Ground-state bootstrap of coupled anharmonic modes

On the whole of ℝ³, with ħ = 1, H = ½(p_x² + p_y² + p_z²) + V and
  V = 2x² + x⁴ + 2y² − 0.5z² + 0.5z⁴ + 0.5x²y² − x²z − 2xz + 2y²z².
Bound the ground energy E₀ on both sides.

Bounds, including derived ones, are rounded outwards (lower ones down, upper ones up). Widths and growth factors come from the printed numbers.

The ground state is invariant under y → −y. The partial derivatives of V are
  V_x = 4x³ + xy² − 2xz + 4x − 2z
  V_y = x²y + 4yz² + 4y
  V_z = 4y²z + 2z³ − x² − 2x − z
Stationarity, ⟨[H, O]⟩ = 0, gives
  O = xp_x: ⟨p_x²⟩ = 4⟨x⁴⟩ + ⟨x²y²⟩ − 2⟨x²z⟩ + 4⟨x²⟩ − 2⟨xz⟩
  O = yp_y: ⟨p_y²⟩ = ⟨x²y²⟩ + 4⟨y²z²⟩ + 4⟨y²⟩
  O = zp_z: ⟨p_z²⟩ = 4⟨y²z²⟩ + 2⟨z⁴⟩ − ⟨x²z⟩ − 2⟨xz⟩ − ⟨z²⟩
  O = p_x: 4⟨x³⟩ + ⟨xy²⟩ − 2⟨xz⟩ + 4⟨x⟩ − 2⟨z⟩ = 0
  O = p_z: 4⟨y²z⟩ + 2⟨z³⟩ − ⟨x²⟩ − 2⟨x⟩ − ⟨z⟩ = 0
So E₀ = ⟨ε⟩, with ε = 3x⁴ + 1.5x²y² + 6y²z² + 1.5z⁴ − 2.5x²z + 4x² − 4xz + 4y² − z².

Every state has ⟨O†O⟩ ≥ 0, and the ground state also has ⟨O†[H, O]⟩ ≥ 0, as O cannot lower its energy. For O = ∂_x + W, with a polynomial W, these are ⟨P⟩ ≥ 0 and ⟨N⟩ ≥ 0, where
  P = xV_x + W² − W_x, N = ½V_xx − 2WV_x + 0.5|∇W|², and likewise in the other variables.

From below:
  O = ∂_x − 0.1 + 2.2x − 0.7z − 0.2x² − 0.1xz + 0.1z²: P₁ = 4.04x⁴ + 0.04x³z + x²y² − 0.03x²z² − 0.02xz³ + 0.01z⁴ − 0.88x³ − 2.16x²z + 0.58xz² − 0.14z³ + 8.88x² − 5.06xz + 0.47z² − 0.04x + 0.24z − 2.19
  O = ∂_y + 1.9y + 0.1xy + 0.2yz: P₂ = 1.01x²y² + 0.04xy²z + 4.04y²z² + 0.38xy² + 0.76y²z + 7.61y² − 0.1x − 0.2z − 1.9
  O = ∂_z + 0.1 − 0.5x + 0.7z − 1.2x² + 0.3z²: P₃ = 1.44x⁴ − 0.72x²z² + 4y²z² + 2.09z⁴ + 1.2x³ − 2.68x²z − 0.3xz² + 0.42z³ + 0.01x² − 2.7xz − 0.45z² − 0.1x − 0.46z − 0.69
  ε − 0.5P₁ − 0.5P₂ − 0.5P₃ = 0.26x⁴ − 0.02x³z + 0.495x²y² + 0.375x²z² − 0.02xy²z + 0.01xz³ + 1.98y²z² + 0.45z⁴ − 0.16x³ − 0.08x²z − 0.19xy² − 0.14xz² − 0.38y²z − 0.14z³ − 0.445x² − 0.12xz + 0.195y² − 1.01z² + 0.12x + 0.21z + 2.39
This equals 1.67 + Σ vᵀGv, where the positive pivots of G's Gaussian elimination show that it is a sum of squares:
  v = (z², xz, x², z, x, 1), G = [0.45, 0.005, 0.15, −0.07, −0.044, −0.53; 0.005, 0.075, −0.01, −0.026, −0.001, −0.038; 0.15, −0.01, 0.26, −0.039, −0.08, −0.27; −0.07, −0.026, −0.039, 0.05, −0.022, 0.105; −0.044, −0.001, −0.08, −0.022, 0.095, 0.06; −0.53, −0.038, −0.27, 0.105, 0.06, 0.72], pivots ≈ 0.45, 0.075, 0.21, 0.029, 0.027, 0.021
  v = (yz, xy, y), G = [1.98, −0.01, −0.19; −0.01, 0.495, −0.095; −0.19, −0.095, 0.195], pivots ≈ 2.0, 0.49, 0.16
Hence E₀ ≥ 1.67.

From above:
  O = ∂_x + 3.2x − 0.1z: N₄ = −25.6x⁴ + 0.8x³z − 6.4x²y² + 0.2xy²z + 12.8x²z − 0.4xz² − 19.6x² + 13.6xz + 0.5y² − 0.4z² − z + 7.125
  O = ∂_y + 3.2y: N₅ = −6.4x²y² − 25.6y²z² + 0.5x² − 25.6y² + 2z² + 7.12
  O = ∂_z − 0.1x + 3.1z: N₆ = 0.8xy²z + 0.4xz³ − 24.8y²z² − 12.4z⁴ − 0.2x³ + 6.2x²z − 0.4x² + 12.2xz + 2y² + 9.2z² + 4.31
  −ε − 0.163N₄ − 0.171N₅ − 0.141N₆ − 0.018V_x − 0.025V_z = 1.1728x⁴ − 0.1304x³z + 0.6376x²y² − 0.1454xy²z − 0.0564xz³ + 1.8744y²z² + 0.2484z⁴ − 0.0438x³ − 0.4606x²z − 0.018xy² + 0.0652xz² − 0.1y²z − 0.05z³ − 0.8093x² + 0.099xz + 0.0141y² − 0.574z² − 0.022x + 0.224z − 2.986605
This equals −3.57 + Σ vᵀGv:
  v = (z², xz, x², z, x, 1), G = [0.2484, −0.0282, −0.01, −0.025, 0.016, −0.31; −0.0282, 0.02, −0.0652, 0.0166, −0.012, 0.053; −0.01, −0.0652, 1.1728, −0.2183, −0.0219, −0.42; −0.025, 0.0166, −0.2183, 0.046, −0.0035, 0.112; 0.016, −0.012, −0.0219, −0.0035, 0.0307, −0.011; −0.31, 0.053, −0.42, 0.112, −0.011, 0.583395], pivots ≈ 0.25, 0.017, 0.91, 0.0023, 0.0099, 0.032
  v = (yz, xy, y), G = [1.8744, −0.0727, −0.05; −0.0727, 0.6376, −0.009; −0.05, −0.009, 0.0141], pivots ≈ 1.9, 0.63, 0.013
Hence E₀ ≤ 3.57.

Give weight 1 to x, y and z and weight 2 to each momentum. Both conditions, for all O up to a total weight, and stationarity, for products of two such O, form a semidefinite program in the moments. Its least and greatest ⟨H⟩ bound E₀, and its duals are checked exactly. The width between the bounds is relative to the zero-point energy, E₀ − min V ≈ 3.30.

constraints | free moments | lower | upper | width | seconds
⟨V⟩ with position moments only | 21 | −0.7463 | none | — | 0.07
weight 2, without ⟨O†[H, O]⟩ ≥ 0 | 18 | 1.80 | none | — | 0.1
weight 2 (13 operators) | 28 | 1.80 | 3.49 | 0.51 | 0.1
weight 3 (32 operators) | 78 | 2.5408 | 2.631 | 0.027 | 0.9
weight 4 (71 operators) | 149 | 2.549089 | 2.5509 | 5.5×10⁻⁴ | 12
weight 5 (140 operators) | 297 | 2.54916536 | 2.5491704 | 1.5×10⁻⁶ | 150

Trial states give E₀ ≤ 2.67 (Hartree product) and E₀ ≤ 2.54916557 (24 oscillator states a variable). The bootstrap's upper bound passes the first at weight 3.

With constraints left out at weight 3, each bound's distance from the opposite end of the best interval, [2.54916536, 2.54916557], grows by the factor in brackets:

restriction | lower | upper
momenta appear in no product | 2.532 (×2.1) | 3.05 (×6.1)
no O above weight 2 mixes variables | 2.24 (×37) | 3.09 (×6.6)
⟨O†[H, O]⟩ ≥ 0 only to weight 2, stationarity kept | 1.80 (×90) | 3.49 (×11)
⟨O†O⟩ only to weight 2 | 1.80 (×90) | 3.46 (×11)
no O of weight 3 acts on x | 2.38 (×20) | 2.92 (×4.5)

The same constraints bound other means. The further columns are uncertified.

mean of | certified at weight 3 | a loose optimum at weight 2, without ⟨O†[H, O]⟩ ≥ 0 | Hartree product state
x | [0.071, 0.127] | 0.11 | 0.058
z | [0.15, 0.30] | 0.094 | 0.18
x² | [0.227, 0.249] | 0.36 | 0.20
y² | [0.201, 0.213] | 0.25 | 0.21
z² | [0.43, 0.54] | 1.05 | 0.40
x²y² | [0.0452, 0.0527] | 0.0028 | 0.043
y²z² | [0.078, 0.099] | 0.0022 | 0.082
xz | [0.102, 0.148] | 0.37 | 0.010
x⁴ | [0.153, 0.175] | 0.15 | 0.12

The covariance of x² and y² is in [−0.008, 0.008], which leaves its sign open. O = y − 0.02xy − 0.12yz − 0.02x²y − 0.11xyz has zero mean, ⟨O[H, O]⟩ ≤ 0.472 and ⟨O²⟩ ≥ 0.1845, so E₁ − E₀ ≤ 2.559 (diagonalization gives 1.038). The variance of y is at least 0.201, so the dipole sum rule makes its polarizability at least 4 × 0.201² ≥ 0.161.